Borromean windows of AABC and its parts, in Gaussian wells

Particles move in the three-dimensional continuum at zero total momentum, with H = Σkᵢpᵢ² + gΣxᵢⱼ v(rᵢⱼ), p = −i∇ and v(r) = −exp(−r²). Here k = ħ²/2m is 1 for A, 1/3 for B and 1 for C, and x is 1.2 for AA, 1 for AB, 1.1 for AC and 1 for BC. Like particles are bosons. For AAB, AAC, ABC and AABC, numbered as written, bound the critical g above which H has negative spectrum. Which can be bound while none of their parts is?

Bounds are rounded outwards (lower ones down, upper ones up), which can only narrow a proved window. The table's ratios come from the printed bounds, and are also rounded outwards.

Counting nodes at zero energy shows that p² + gv first binds at g₀ ∈ [2.684, 2.6841]. So a pair binds at g₀(kᵢ + kⱼ)/x, which is in [4.473, 4.474] for AA, [3.578, 3.579] for AB, [4.880, 4.881] for AC and [3.578, 3.579] for BC.
If the kinetic energy T is at least Σaᵢⱼpᵢⱼ², with each pᵢⱼ conjugate to rᵢⱼ, then H ≥ 0 for g ≤ g₀ min(a/x). The naive shares (kᵢ + kⱼ)/(number of bodies − 1) drop each pair's overall motion, and Hall and Post's (kᵢ + kⱼ)(mᵢ + mⱼ)/Σm do not. Better still, take a simplex with squared edges Dᵢⱼ, put (Dⱼₗ − Dᵢₗ)/2Dᵢⱼ of each spectator's pₗ into pᵢⱼ, match T whenever pᵢ = −pⱼ and the rest vanish, and tune D until a is nearly proportional to x. Shares and their equations are exact rationals, used unrounded, and decimals of a/x are rounded down. In the other direction, a trial state has negative energy above g = ⟨T⟩/⟨−Σxv⟩.

AAB. For AA and AB, the naive a/x = (5/6, 2/3) gives 1.789, and Hall and Post's (2/3, 16/15) gives 1.789. Edges D₁₂ = 31 and D₁₃ = 23 give p₁₂ = (p₁ − p₂)/2 and p₁₃ = (p₁ − p₃)/2 − (4/23)p₂. Matching needs
a₁₂ + 0.9083 a₁₃ ≈ 2
(1/4) a₁₂ + 1.1063 a₁₃ ≈ 1.333
so T ≈ 1.139 p₁₂² + 0.9478 (p₁₃² + p₂₃²). Now a/x ≥ (0.9492, 0.9477), and nothing binds up to 2.543. A Gaussian with ⟨r²⟩ ≈ (3.63, 2.76) has ⟨T⟩ ≤ 2.251 and ⟨Σxv⟩ ≤ −0.6073, so its energy is negative from g = 3.707.

AAC. For AA and AC, the naive a/x = (5/6, 10/11) gives 2.236, and Hall and Post's (10/9, 40/33) gives 2.982. Edges D₁₂ = 20 and D₁₃ = 21 give p₁₂ = (p₁ − p₂)/2 and p₁₃ = (p₁ − p₃)/2 + (1/42)p₂. Matching needs
a₁₂ + (200/441) a₁₃ = 2
(1/4) a₁₂ + (562/441) a₁₃ = 2
so T = (181/128) p₁₂² + (1323/1024) (p₁₃² + p₂₃²). Now a/x ≥ (1.178, 1.174), and nothing binds up to 3.151. A Gaussian with ⟨r²⟩ ≈ (2.93, 3.04) has ⟨T⟩ ≤ 2.998 and ⟨Σxv⟩ ≤ −0.6541, so its energy is negative from g = 4.584.

ABC. For AB, AC and BC, the naive a/x = (2/3, 10/11, 2/3) gives 1.789, and Hall and Post's (16/15, 8/11, 16/15) gives 1.952. Edges D₁₂ = 21, D₁₃ = 29 and D₂₃ = 21 give p₁₂ = (p₁ − p₂)/2 − (4/21)p₃, p₁₃ = (p₁ − p₃)/2 and p₂₃ = (p₂ − p₃)/2 + (4/21)p₁. Matching needs
a₁₂ + (1/4) a₁₃ + (169/1764) a₂₃ = 4/3
(841/1764) a₁₂ + a₁₃ + (841/1764) a₂₃ = 2
(169/1764) a₁₂ + (1/4) a₁₃ + a₂₃ = 4/3
so T = (588/605) p₁₂² + (1948/1815) p₁₃² + (588/605) p₂₃². Now a/x ≥ (0.9719, 0.9757, 0.9719), and nothing binds up to 2.608. A Gaussian with ⟨r²⟩ ≈ (2.76, 3.72, 2.76) has ⟨T⟩ ≤ 2.234 and ⟨Σxv⟩ ≤ −0.5870, so its energy is negative from g = 3.806.

AABC. For AA, AB, AC and BC, the naive a/x = (5/9, 4/9, 20/33, 4/9) gives 1.192, and Hall and Post's (5/9, 8/9, 20/33, 8/9) gives 1.491. Edges D₁₂ = 72, D₁₃ = 53, D₁₄ = 74 and D₃₄ = 54 give p₁₂ = (p₁ − p₂)/2, p₁₃ = (p₁ − p₃)/2 − (19/106)p₂ − (10/53)p₄, p₁₄ = (p₁ − p₄)/2 + (1/74)p₂ + (1/148)p₃ and p₃₄ = (p₃ − p₄)/2 + (7/36)(p₁ + p₂). Matching needs
a₁₂ + 0.9227 a₁₃ + 0.4733 a₁₄ ≈ 2
(1/4) a₁₂ + 1.1029 a₁₃ + 0.2433 a₁₄ + 0.0934 a₃₄ ≈ 1.333
(1/4) a₁₂ + 0.4744 a₁₃ + 1.2637 a₁₄ + 0.4823 a₃₄ ≈ 2
0.1938 a₁₃ + 0.5136 a₁₄ + a₃₄ ≈ 1.333
so T ≈ 0.9111 p₁₂² + 0.7552 (p₁₃² + p₂₃²) + 0.8283 (p₁₄² + p₂₄²) + 0.7615 p₃₄². Now a/x ≥ (0.7592, 0.7552, 0.7530, 0.7615), and nothing binds up to 2.021. A Gaussian with ⟨r²⟩ ≈ (3.47, 2.62, 3.55, 2.66) has ⟨T⟩ ≤ 3.581 and ⟨Σxv⟩ ≤ −1.210, so its energy is negative from g = 2.960.

Sums of correlated Gaussians (their number and time in brackets) give upper bounds. The last column is the critical g relative to the g at which one of the cluster's pairs first binds, so it is at most 1.
cluster | critical g ≥ | ≤, small basis | ≤, large basis | ratio
AAB | 2.543 | 3.040 (8, 0.1 s) | 3.027 (32, 1.1 s) | [0.710, 0.847]
AAC | 3.151 | 3.777 (8, 0.1 s) | 3.757 (32, 0.9 s) | [0.704, 0.840]
ABC | 2.608 | 3.139 (8, 0.1 s) | 3.099 (32, 0.7 s) | [0.728, 0.867]
AABC | 2.021 | 2.577 (10, 0.3 s) | 2.558 (48, 4.9 s) | [0.564, 0.715]
AAB is bound with no bound part for 3.027 < g ≤ 3.578. AAC is bound with no bound part for 3.757 < g ≤ 4.473. ABC is bound with no bound part for 3.099 < g ≤ 3.578. AABC has negative spectrum before any pair does, but AAB is only excluded up to 2.543, so which of them binds first is undecided.